Which of P, Q, G, T1 and T2 are needed: 4 electrons in 5 orbitals of CuSi⁺ at 2.35 Å

CuSi⁺, with its nuclei 2.35 Å apart along z. We keep 4 electrons in 5 atom-centred combinations of RHF/def2-SVP orbitals, and freeze the other 38. They are 1 = s(Si), 2 = s(Cu), 3 = sp(Si→Cu), 4 = px(Si), 5 = py(Si).

H = Σ h_pq E_pq + ½ Σ (pq|rs)(E_pq E_rs − δ_qr E_ps), where E_pq = a_p†a_q + b_p†b_q, and a and b annihilate up and down electrons. Our bounds are for this finite model, defined by these rounded integrals, with h_pq = h_qp, (pq|rs) = (qp|rs) = (rs|pq) and all others zero. All energies are in millihartree.
h11 = −1711, h22 = −982, h33 = −1619, h44 = −1464, h55 = −1464, h12 = −64, h13 = −153, h23 = −160
(11|11) = 452, (11|22) = 167, (11|33) = 334, (11|44) = 369, (11|55) = 369, (22|22) = 295, (22|33) = 236, (22|44) = 186, (22|55) = 186, (33|33) = 450, (33|44) = 342, (33|55) = 342, (44|44) = 373, (44|55) = 331, (55|55) = 373
(12|12) = 5, (13|13) = 33, (14|14) = 70, (15|15) = 70, (23|23) = 13, (24|24) = 3, (25|25) = 3, (34|34) = 30, (35|35) = 30, (45|45) = 21
(11|12) = 21, (11|13) = −21, (11|23) = −2, (22|12) = −15, (22|13) = 19, (22|23) = 12, (33|13) = 47, (33|23) = 30, (44|12) = 8, (44|13) = 18, (44|23) = 10, (55|12) = 8, (55|13) = 18, (55|23) = 10
(12|13) = −9, (12|23) = −2, (13|23) = 8, (14|24) = 5, (14|34) = 22, (15|25) = 5, (15|35) = 22, (24|34) = 3, (25|35) = 3

We want the energy E of the lowest singlet to within 0.4. In which order should the standard conditions be added, and which make others redundant? The variational 2-RDM (two-electron reduced density matrix) lower bound, or bootstrap, is a semidefinite program. Its unknowns are the one- and two-body moments (expectation values), and it minimizes ⟨H⟩ under conditions that the true state meets. The moments that it finds, the minimizer, need not be those of any state. They can be taken real, and averaged over spin rotations and the changes of orbitals' signs that leave H unchanged. They obey the sum rules ⟨N⟩ = 4, ⟨E_pq N⟩ = 4⟨E_pq⟩ and ⟨S²⟩ = 0, with ⟨b_p†a_q S₊⟩ = 0 since S₊ = Σ a_p†b_p annihilates a singlet. The usual conditions are ⟨O†O⟩ ≥ 0 for every O that removes two electrons (the P condition), adds two (Q) or moves one (G), and each splits into a singlet and a triplet block by the spin of O. We start with Q alone. We leave aside doublet T2, which is by far the largest block. At each step we try several further conditions, and keep the cheapest that meets the target, or else the cheapest that gains at least two thirds as much as the best.

For orbital 1, say, α1 = a1†a1, β1 = b1†b1, α1′ = 1 − α1, n1 = E11, m1 = 2 − n1, q1 = n1 − 1, S1 is its spin, and z1, s1 and d1 project on zero, single and double occupation. A configuration lists the number of electrons in each orbital. The upper bound comes from a trial state, here the lowest singlet eigenvector, at −4652.639. Its main configurations, with their weights rounded down, are 20200 54.7%, 21100 38.0%, 22000 2.9%, 00220 1.0%, 00202 1.0%, 01120 0.66%. Numbers are computed in floating point unless they are called proved. Proved bounds are rounded outwards. Unproved energies and gains can be off by 1 in their last digit, as we round them so that they add up. Working uses the printed numbers, an expectation value given without working uses the unrounded moments, and a 0 may be a small number rounded.

Step 1. Q alone gives −5234.911, which leaves a gap of 582.272. We show a few of the moments, rounded, in units of 10⁻³. We mostly pick ones that differ a lot from the trial state's, or that a test below depends on.
moment | meaning | trial state | minimizer
n4 | electrons in px(Si) | 40 | 1176
n5 | electrons in py(Si) | 40 | 1176
q2 | excess electrons in s(Cu) | −543 | −1747
s2 | s(Cu) singly occupied | 395 | 2701
m1q2 | holes in s(Si) times excess electrons in s(Cu) | −38 | −3381
E21 | an electron from s(Si) to s(Cu) | −17 | 256
E31 | an electron from s(Si) to sp(Si→Cu) | 15 | 544
Against the trial state, the minimizer changes the terms of H that move no electrons by −372.86. Among the others, it saves most on moving an electron from s(Si) to sp(Si→Cu) (−183.33), then an electron from s(Si) to s(Cu) (−60.69).

To find the numbered tests, we scan thousands of simple inequalities at the minimizer, and pick a few that it breaks, favouring short ones with a large estimated gain.

(1) This tests a diagonal element of P on s(Cu), with u = a2b2.
⟨u†u⟩ = ⟨α2β2⟩ = −1724, which is impossible. The trial state gives 31.

(2) An odd number of electrons in s(Si) and sp(Si→Cu) leaves a net spin. With Y = m1 + 2 q2 + q3 + 2 and T = S1 + S3, Y + 2Tz is odd, so its square is at least 1, and averaging over rotations gives 3Y² + 4T² ≥ 3.
⟨Y²⟩ = ⟨9 + 5 m1 + 8 q2 + 4 q3 + 2 z1 − 4 s2 − s3 + 4 m1q2 + 2 m1q3 + 4 q2q3⟩ = 9000 + 5(993) + 8(−1747) + 4(388) + 2(174) − 4(2701) − 412 + 4(−3381) + 2(788) + 4(−415) = −22935
⟨T²⟩ = ⟨¾ s1 + ¾ s3 + 2 S1·S3⟩ = ¾(645) + ¾(412) + 2(20) ≈ 833
⟨3Y² + 4T² − 3⟩ = 3(−22935) + 4(833) − 3000 = −68473, which is impossible. The trial state gives 6571.

Erdahl's T1 condition is ⟨O†O + OO†⟩ ≥ 0 for any sum O of products of three annihilators. The three-body terms cancel. T2 is like T1, but for products of a creator followed by two annihilators. Doublet or quartet limits O to that spin.
A condition's cost is its number of Lagrange multipliers: one for an equation or inequality, and r(r + 1)/2 for each spin block with r rows, which makes 1000 for P, Q and G. Its least eigenvalue is that of its matrix at the current minimizer, in the moments' units, with a row for each distinct product of operators. Its gain is the rise in the bound when we add it and solve again.
condition | cost | least eigenvalue | gain
singlet P | 120 | −1941 | 554.088
triplet P | 55 | −500 | 333.475
singlet G | 325 | −3205 | 564.464
triplet G | 325 | −1350 | 555.652
doublet T1 | 820 | −1946 | 461.725
quartet T1 | 55 | −500 | 333.475
quartet T2 | 1275 | −1736 | 553.991
We keep singlet P, and the gap falls to 28.184.

Step 2.
moment | meaning | trial state | minimizer
m1 | holes in s(Si) | 71 | 346
m1q2 | holes in s(Si) times excess electrons in s(Cu) | −38 | −861
S1·S2 | spin correlation of s(Si) and s(Cu) | −1 | 104
E31 | an electron from s(Si) to sp(Si→Cu) | 15 | 159
E54² | a pair from px(Si) to py(Si) | 40 | 322

(3) This tests a diagonal element of G on s(Si) and s(Cu), with u = a1†a2.
⟨u†u⟩ = ⟨α1′α2⟩ = −163, which is impossible. The trial state gives 8.4.

(4) An orbital that is empty or doubly occupied acts as a spin ½ (Anderson's pseudospin), which adding a pair flips. W = ¼[(n4 − 1)(n5 − 1) + (E45² + E54²)] is a product of the pseudospins of px(Si) and py(Si). It is ¼ or −¾ if neither is singly occupied, and otherwise 0. So W ≤ ¼(1 − s5).
⟨¼(1 − s5) − W⟩ = ⟨¼ n4 + ½ d5 − ¼ n4n5 − ½ E54²⟩ = ¼(281) + ½(161) − ¼(488) − ½(322) ≈ −132, which is impossible. The trial state gives 0.

condition | cost | least eigenvalue | gain
triplet P | 55 | −81 | 12.505
singlet G | 325 | −427 | 19.826
triplet G | 325 | −138 | 26.462
doublet T1 | 820 | −190 | 25.928
quartet T1 | 55 | −81 | 12.505
quartet T2 | 1275 | −247 | 27.643
We keep triplet G, and the gap falls to 1.722.

Step 3. The unit is now 10⁻⁴.
moment | meaning | trial state | minimizer
q3 | excess electrons in sp(Si→Cu) | 5328 | 5173
m1q2 | holes in s(Si) times excess electrons in s(Cu) | −381 | −628
S2·S3 | spin correlation of s(Cu) and sp(Si→Cu) | −2957 | −3110
E31 | an electron from s(Si) to sp(Si→Cu) | 151 | 193
E41² | a pair from s(Si) to px(Si) | −2579 | −2756

(5) This tests the amplitude for moving an electron from s(Cu) to sp(Si→Cu) with the T2 operators u = a1†a2a3, v = b2†b1a2 and w = b2†b1a3, writing (u,v) for ⟨u†v + vu†⟩.
(u,u) = ⟨α1′α2α3 + α1α2′α3′⟩ = ⟨1 − α1′ − α2 − α3 + α1′α2 + α1′α3 + α2α3⟩ = 10000 − 409 − 2342 − 7586 + 39 + 324 + (−34) = −8, which is already impossible
(v,v) = ⟨β1α2β2′ + β1′α2′β2⟩ = ⟨α2 − β1′α2 + β1′β2 − α2β2⟩ = 2342 − 57 + 39 − 260 = 2064
(w,w) = ⟨β1β2′α3 + β1′β2α3′⟩ = ⟨α3 + β1′β2 − β1′α3 − β2α3⟩ = 7586 + 39 − 307 − 2039 = 5279
(u,v) = ⟨−a3†b2†b1a1⟩ = −132
(u,w) = ⟨a2†b2†b1a1⟩ = −92
(v,w) = ⟨a3†a2 − a3†a2β1′ − a3†a2β2⟩ = 4100 − 116 − 724 = 3260
For O = 11u + 7v − 4w, (O,O) = 121(−8) + 49(2064) + 16(5279) + 154(−132) − 88(−92) − 56(3260) = −10160, which is impossible. The trial state gives 1276.

(6) This tests a diagonal element of P on s(Cu) and sp(Si→Cu), with u = a2a3.
⟨u†u⟩ = ⟨α2α3⟩ = −34, which is impossible. The trial state gives 8.6.

condition | cost | least eigenvalue | gain
triplet P | 55 | −35 | 0.271
singlet G | 325 | −86 | 0.420
doublet T1 | 820 | −74 | 1.106
quartet T1 | 55 | −35 | 0.271
quartet T2 | 1275 | −98 | 1.339
We keep quartet T2, and the gap falls to 0.383.

That meets the target. Have later blocks made earlier ones redundant? We try without each, as long as one of P, Q and G stays whole to keep the moments bounded.
without | cost saved | gap
singlet P | 120 | 2.247
triplet G | 325 | 0.541
quartet T2 | 1275 | 1.722
The target needs each of these.

T2′ extends T2 by letting each of its two squares add its own single annihilators, on any of the same orbitals, to O.
We are left with singlet Q, triplet Q, singlet P, triplet G and quartet T2, which cost 1895 and leave 0.383. For comparison, P, Q and G leave 1.109, and all nine blocks leave 0.286. Adding all of T2′ to those, at a cost of 10455, would leave 0.006.

For the conditions that we kept, the Lagrange multipliers write H as a constant plus terms with nonnegative expectation values (a sum-of-squares certificate, too long to print). Rounding them and the trial state, checking in exact arithmetic and rounding the result outwards proves −4653.023 ≤ E ≤ −4652.638.
Evaluating the certificate in the trial state shows where the remaining gap is, rounded so as to add up: 0.288 in singlet Q, 0.040 in singlet P, 0.050 in triplet G and 0.005 in quartet T2. The other condition has under 0.001.